An electron in a layer with an electric field, a magnetic field and Robin walls: local-energy bounds

In effective atomic units, H = −½ d²/dz² + 10z + 2(z − 0.5)² acts in the 1D continuum region 0 < z < 1, with ∂ψ/∂z = ½ψ at z = 0 and ∂ψ/∂z = −2ψ at z = 1. The electric force is 10, towards the left wall. A magnetic field B = 2 lies in the plane of the walls, and the momentum along them centres its parabola at z = 0.5. Bound E, the lowest level, from both sides.

Bounds, including intermediate ones, are rounded outwards (lower ones down, upper ones up). Gaps and shortfalls come from the printed numbers.

Since 0.5 + 8z + 2z² ≥ 0.5, and the lowest level without it is at least 0.8957, E ≥ 1.395.

Put z = x and write ψ = f(x). On 0 < x < 1,
  Hf = [−f″ + (1 + 16x + 4x²)f]/2.
The boundary conditions are f′(0) = ½f(0) and f′(1) = −2f(1). If f > 0 inside, E lies between the extremes of the local energy e = Hf/f (Barta).

For f = a₀ + a₁x + a₂x² that means a₀ − 2a₁ = 0 and 2a₀ + 3a₁ + 4a₂ = 0, so f = 8 + 4x − 7x². Then e = (22 + 132x + 89x² − 96x³ − 28x⁴)/(16 + 8x − 14x²), which is least at x = 0 and greatest at x = 1, so 1.375 ≤ E ≤ 11.9.

Degree 3 allows:
  f = 4 + 2x − 11x² + 6x³,
  f′ = 2 − 22x + 18x²,
  f″ = −22 + 36x,
  e = (26 + 30x + 37x² − 162x³ + 52x⁴ + 24x⁵)/(8 + 4x − 22x² + 12x³).
Expand both polynomials in x^j(1 − x)^(5 − j):
j | numerator | denominator | ratio
0 | 26 | 8 | 3.25
1 | 160 | 44 | 3.64
2 | 417 | 74 | 5.64
3 | 389 | 50 | 7.78
4 | 89 | 14 | 6.36
5 | 7 | 2 | 3.50
The denominators are positive, so f has no other zero and e is a weighted mean of the ratios. Rows 0 and 3 prove 3.25 ≤ E ≤ 7.78. Subdivision sharpens that to 3.25 ≤ E ≤ 6.31, with e least at x = 0.

Degree 7 does better:
  f = 28 + 14x − 112x² + 54x³ + 119x⁴ − 164x⁵ + 80x⁶ − 14x⁷,
  f′ = 14 − 224x + 162x² + 476x³ − 820x⁴ + 480x⁵ − 98x⁶,
  f″ = −224 + 324x + 1428x² − 3280x³ + 2400x⁴ − 588x⁵,
  e = (252 + 138x − 1204x² + 1598x³ − 1865x⁴ + 2544x⁵ − 2068x⁶ + 610x⁷ + 96x⁸ − 56x⁹)/(56 + 28x − 224x² + 108x³ + 238x⁴ − 328x⁵ + 160x⁶ − 28x⁷).
Expand both polynomials in x^j(1 − x)^(9 − j):
j | numerator | denominator | ratio
0 | 252 | 56 | 4.500
1 | 2406 | 532 | 4.523
2 | 8972 | 2016 | 4.450
3 | 18202 | 4028 | 4.519
4 | 21919 | 4806 | 4.561
5 | 16461 | 3658 | 4.500
6 | 8174 | 1820 | 4.491
7 | 2642 | 580 | 4.555
8 | 495 | 110 | 4.500
9 | 45 | 10 | 4.500
Rows 2 and 4 prove 4.450 ≤ E ≤ 4.561. Subdivision sharpens that to 4.497 ≤ E ≤ 4.519, with e least near x = 0.20.

The next level is Δ ≈ 8.58 higher. Polynomials fitted to flatten e about a numerical solution's energy, checked exactly, give:
degree | lower | upper | gap/Δ | seconds
4 | 4.28 | 4.80 | 0.061 | 0.009
6 | 4.463 | 4.554 | 0.011 | 0.01
8 | 4.5025 | 4.5078 | 6.2e-4 | 0.01
10 | 4.505099 | 4.505165 | 7.7e-6 | 0.02
13 | 4.50513140 | 4.50513165 | 2.9e-8 | 0.02

At E ≈ 4.505 the eigenfunction's series begins 1 + 0.5x − 4.01x² + 2.00x³ + 3.67x⁴ − 3.90x⁵, and f/28 begins 1 + 0.5x − 4x² + 1.93x³ + 4.25x⁴ − 5.86x⁵. The printed f of degree 7 has ⟨z⟩ ≈ 0.2797, against 0.2795 for the eigenfunction (both uncertified). Its bounds are 0.0026 Δ apart, while its mean energy is only 4.3e-7 Δ above E (from unrounded values). The comparison bound falls short of the best upper bound by 0.36 Δ (potential's minimum).

Local-energy bounds on the same level with ∂ψ/∂z = −σψ at z = 1:
σ | lower | upper
0 | 4.3971 | 4.3972
1 | 4.4633 | 4.4634
10 | 4.6139 | 4.6140
∞ (ψ = 0) | 4.6857 | 4.6858